Bounds on the spin states of a dimer of σ-, π- and δ-bonded ions with four electrons

The cluster has eight orbitals and four electrons, with model parameters in eV:
- ion A: orbitals σ, π, π′ and δ at ε = 0; U = 4, J = 0.8
- ion B: orbitals σ, π, π′ and δ at ε = −0.5; U = 4, J = 0.8
Each atom has Σ εᵢnᵢ + U Σ nᵢ↑nᵢ↓, plus Kanamori's (U − 5J/2)nᵢnⱼ − 2J Sᵢ·Sⱼ + J(c†ᵢ↑c†ᵢ↓cⱼ↓cⱼ↑ + h.c.) for each pair of its orbitals. The hopping −t Σσ (c†ᵢσ cⱼσ + h.c.) has t = 1.6 for A(σ)–B(σ); t = 0.8 for A(π)–B(π) and A(π′)–B(π′); t = 0.2 for A(δ)–B(δ).

E(S) is this finite model's lowest energy with total spin S, measured from 2.2 eV, the rounded minimum without hopping. Which spin is lowest, and how much of the Hilbert space does a proof need?

Bounds are rounded outwards (lower ones down, upper ones up, after a tiny safety margin that can shift even round values). Differences and percentages come from the printed numbers.

Write n(s) for an atom with n electrons and spin s. The atomic multiplets used below are
- A: 0(0) at 0; 1(1/2) at 0; 2(1) at 1.6; 2(0) at 3.2 and 6.4; 3(3/2) at 4.8; 3(1/2) at 7.2 and 9.6
- B: 1(1/2) at −0.5; 2(1) at 0.6; 2(0) at 2.2 and 5.4; 3(3/2) at 3.3; 3(1/2) at 5.7 and 8.1; 4(2) at 7.6; 4(1) at 10.8

Sort the states of spin S into classes by the multiplet on each atom. If a state's parts have lengths xₖ, then ⟨H⟩ ≥ Σ fₖxₖ² − 2Σ τₖₗxₖxₗ, where fₖ is class k's atomic energy and τₖₗ, for l < k, is the norm of the hopping between two classes. So this comparison matrix's lowest eigenvalue bounds E(S) from below. H also conserves the parity of the electron count in each of {A(σ), B(σ)}, {A(π), B(π)}, {A(π′), B(π′)} and {A(δ), B(δ)}, so each parity sector can have its own matrix, and E(S) is at least the least of their bounds. Numerically a lowest state lies in (even, odd, odd, even) for S = 0 and 1 and (odd, odd, odd, odd) for S = 2. There the matrix has 12 classes for S = 0, 15 classes for S = 1 and five classes for S = 2, of which the table lists the main ones.

class | A B | f | τ to earlier rows, S = 0 | τ to earlier rows, S = 1 | τ to earlier rows, S = 2 | x² at the bound, S = 2 | true weight
1 | 2(1) 2(1) | 0 | – | – | – | 0.568 | 0.585
2 | 1(1/2) 3(3/2) | 1.1 | no such state | 0.653 to 1 | 2.22 to 1 | 0.263 | 0.267
3 | 2(0) 2(1) | 1.6 | no such state | 1.85 to 2 | no such state | – | –
4 | 2(1) 2(0) | 1.6 | no such state | – | no such state | – | –
5 | 3(3/2) 1(1/2) | 2.1 | no such state | 0.653 to 1, 1.85 to 4 | 2.22 to 1 | 0.147 | 0.133
6 | 2(0) 2(0) | 3.2 | – | no such state | no such state | – | –
7 | 1(1/2) 3(1/2) | 3.5 | 1.88 to 1, 2.07 to 6 | 1.53 to 1, 1.31 to 3, 1.60 to 4 | no such state | – | –
8 | 3(1/2) 1(1/2) | 4.5 | 1.88 to 1, 2.07 to 6 | 1.53 to 1, 1.60 to 3, 1.31 to 4 | no such state | – | –
9 | 2(0) 2(1) | 4.8 | no such state | 0.931 to 2, 0.804 to 7 | no such state | – | –
10 | 2(1) 2(0) | 4.8 | no such state | 0.931 to 5, 0.804 to 8 | no such state | – | –
11 | 0(0) 4(2) | 5.4 | no such state | no such state | 1.97 to 2 | 0.016 | 0.012
12 | 1(1/2) 3(1/2) | 5.9 | 1.14 to 1, 0.927 to 6 | 0.931 to 1, 0.804 to 3, 0.804 to 4, 0.327 to 9, 0.980 to 10 | no such state | – | –
13 | 3(1/2) 1(1/2) | 6.9 | 1.14 to 1, 0.927 to 6 | 0.931 to 1, 0.804 to 3, 0.804 to 4, 0.980 to 9, 0.327 to 10 | no such state | – | –
14 | 0(0) 4(1) | 8.6 | no such state | 1.32 to 2, 1.47 to 7 | no such state | – | –
the rest | … | … | … | … | … | 0.006 | 0.003

With their entries unrounded, the whole matrices' lowest eigenvalues are at least −2.356, −2.927 and −2.644. Next, keep all states below a cut in f. Alone they give an upper bound. Keeping their coupling to the rest, whose own block is replaced by floors from its comparison matrix, gives a lower bound. For S = 2 the cuts keep 36, 68, 69, 70 and 70 of 70 states. The last row is a verified diagonalization, and the others took 0.9 s in all.

method | E(0) | E(1) | E(2)
classes by charge alone | ≥ −2.832 | ≥ −3.738 | ≥ −2.644
classes by multiplet | ≥ −2.804 | ≥ −3.817 | ≥ −2.644
classes by multiplet and parity | ≥ −2.804 | ≥ −3.046 | ≥ −2.644
cut at 1 eV | [−2.804, 0.001] | [−3.046, 0.001] | [−2.644, 0.001]
cut at 3 eV | [−2.804, 0.001] | [−2.472, −1.313] | [−2.445, −2.335]
cut at 6 eV | [−2.204, −1.775] | [−2.371, −2.073] | [−2.445, −2.421]
cut at 10 eV | [−2.045, −1.943] | [−2.371, −2.260] | [−2.445, −2.444]
cut at 16 eV | [−2.045, −2.044] | [−2.371, −2.370] | [−2.445, −2.444]
all states | [−2.0447, −2.0446] | [−2.3705, −2.3704] | [−2.4445, −2.4444]

For S = 2 the multiplet bound in the sector shown misses the last row's upper end by 0.1996 eV, or 8.2% of |E(2)|, which measures the gain from hopping. Making the true state's couplings between classes all negative changes nothing, so the slack comes from its parts not attaining the norms and floors. Finer classes needn't help: for S = 1, splitting the charge classes by multiplet lowers the bound. The ground state is a quintet, and the triplet is 73.9 to 74.1 meV higher. Given its upper bound, the rows down to the cut at 6 eV already exclude the other spins shown. Comparing the bounds by multiplet and parity with each other would wrongly favour S = 1. Successive intervals from S = 0 are in the ratio 1 : 0.23, where a Heisenberg coupling gives 1 : 2 and pure double exchange gives equal ones.

With every hopping scaled, the bound by multiplet and parity and a numerical eigenvector give these brackets.

factor | E(0) | E(1) | E(2) | width/|E(2)|
0.25 | [−0.166, −0.137] | [−0.225, −0.138] | [−0.347, −0.321] | 8.1%
0.5 | [−0.707, −0.549] | [−0.894, −0.602] | [−1.031, −0.956] | 7.8%
1.5 | [−5.532, −4.014] | [−5.613, −4.491] | [−4.365, −4.025] | 8.4%
2 | [−8.474, −6.171] | [−8.298, −6.725] | [−6.133, −5.646] | 8.6%